Weighted clusters for the compass model on the square lattice, K = −1

Spins 1/2 with Pauli matrices σ = (X, Y, Z) sit on the infinite square lattice. Its 2D cell has one site (A), and A(1,0) is A shifted by (1,0) cells. Each cell's two bonds are equivalent, with K = −1: x-bond A–A(1,0); y-bond A–A(0,1).
H = Σ K σᵞᵢσᵞⱼ counts each bond once. Here γ is the bond's own axis. Bound the ground-state energy per site, e.

Bounds are rounded outwards (lower ones down, upper ones up). Gaps and percentages come from the printed numbers.

Let k be the mean of ⟨σᵞσᵞ⟩ over the bonds. Then e = −2k. A symmetry that permutes the bonds' axes permutes X, Y and Z with them, by a rotation that includes time reversal if the permutation is odd. A site's half of its bonds splits by axis into anticommuting sums, with norms (1, 1) at A. Their squares add, so e ≥ −√(1² + 1²) ≥ −1.4143.

Any state bounds e from above. These repeat a unit along the given cell vectors, perhaps with commuting or disjoint gates on top, so that interval arithmetic can evaluate them on the infinite lattice.
optimized unit | repeated by | e ≤
one unentangled spin | (1,0) (0,1) | −1 + 10⁻⁶
one spin with 2 commuting gates exp(−iθSᶻSᶻ), one a bond, in local axes | (1,0) (0,1) | −1.1211
one 15-site cluster | (3,3) (2,−3) | −1.1055
one 15-site cluster joined by three 4-site and one 3-site gate | (3,3) (2,−3) | −1.1314

For Anderson's cluster bound, spread one cell's total coupling, −2 for k, over the matching terms in a cluster, to make an operator W. Averaged over its symmetry copies, ⟨W⟩ = e in the ground state, so e ≥ λ for its lowest eigenvalue λ. The weights can be tuned, and other terms added with weights that cancel over equivalent places, since neither changes that average. These are six of 37 clusters tried with tuned weights, each the best trade-off of bound and simplicity in its size range, except IV, picked as a weaker contrast:
I, a square: A, A(1,0), A(1,1), A(0,1)
II, a square with two of its eight neighbours and one further site: A, A(1,0), A(1,1), A(0,1), A(−1,1), A(0,2), A(−1,2)
III, a square with four of its eight neighbours and one further site: A, A(1,0), A(1,1), A(0,1), A(−1,1), A(0,2), A(−1,2), A(0,−1), A(2,1)
IV, A with its four neighbours and four further sites: A, A(1,0), A(−1,0), A(0,1), A(0,−1), A(2,0), A(−2,0), A(0,2), A(0,−2)
V, a square with six of its eight neighbours and one further site: A, A(1,0), A(1,1), A(0,1), A(−1,1), A(0,2), A(−1,2), A(−1,0), A(1,2), A(0,−1), A(2,1)
VI, a square with six of its eight neighbours and two further sites: A, A(1,0), A(1,1), A(0,1), A(−1,0), A(1,2), A(−1,1), A(0,2), A(0,−1), A(2,1), A(−1,−1), A(2,2)

The table has certified lower bounds on e, with the number of free weights in brackets. The gap is from a row's best bound to the best trial state's energy, relative to that energy's magnitude, 1.1314.
cluster | sites | bonds | equal weights | tuned weights | added pair terms | added four-site terms | gap | seconds
I | 4 | 4 | −1.4143 | none free | none free | none free | 25% | <0.1
II | 7 | 8 | −1.2622 | −1.2473 (1) | −1.2473 (7) | −1.2473 (25) | 10% | 0.1
III | 9 | 10 | −1.2833 | −1.2379 (4) | −1.2205 (38) | not run | 7.9% | 2
IV | 9 | 8 | −1.7072 | −1.4143 (1) | −1.2613 (6) | −1.2613 (12) | 11% | 0.3
V | 11 | 14 | −1.2413 | −1.2115 (6) | −1.2046 (67) | not run | 6.5% | 28
VI | 12 | 16 | −1.2304 | −1.2001 (7) | −1.1992 (78) | not run | 6.0% | 8
On VI, tuned weights close 31% of the gap from −1.2304 and added pair terms 0.91%. The 7 sites of II beat the 9 of IV by 0.014.

Number the sites of VI from 1 to 12. Each row's terms share its weight evenly.
for | terms | equal weight | mean in a ground state of that W | tuned weight
k | 1–2, 2–3 | −0.25 | 0.580 | −0.33
k | 1–4, 3–4 | −0.25 | 0.576 | −0.51
k | 1–5, 3–6 | −0.25 | 0.495 | −0.34
k | 1–9, 3–10 | −0.25 | 0.623 | −0.23
k | 4–7, 4–8 | −0.25 | 0.568 | −0.26
k | 5–7, 6–8 | −0.25 | 0.728 | −0.15
k | 5–11, 6–12 | −0.25 | 0.710 | −0.1
k | 9–11, 10–12 | −0.25 | 0.642 | −0.08
Equal weights let k be 0.495 on 1–5 but 0.728 on the equivalent 5–7. Tuning gives these two terms the weights −0.17 and −0.075, and both means become 0.600 in a mixture of the tuned W's lowest states. With these rounded weights, interval Cholesky factorization proves W ≥ −1.2001, so e ≥ −1.2001.

The best lower bound is the table's entry for VI with added pair terms, whose certificate isn't printed. So −1.1992 ≤ e ≤ −1.1314, which is 0.1314 to 0.1992 below the unentangled state's −1. Diagonalizing 16 sites with periods (4,0) (0,4) gives an uncertified −1.1883.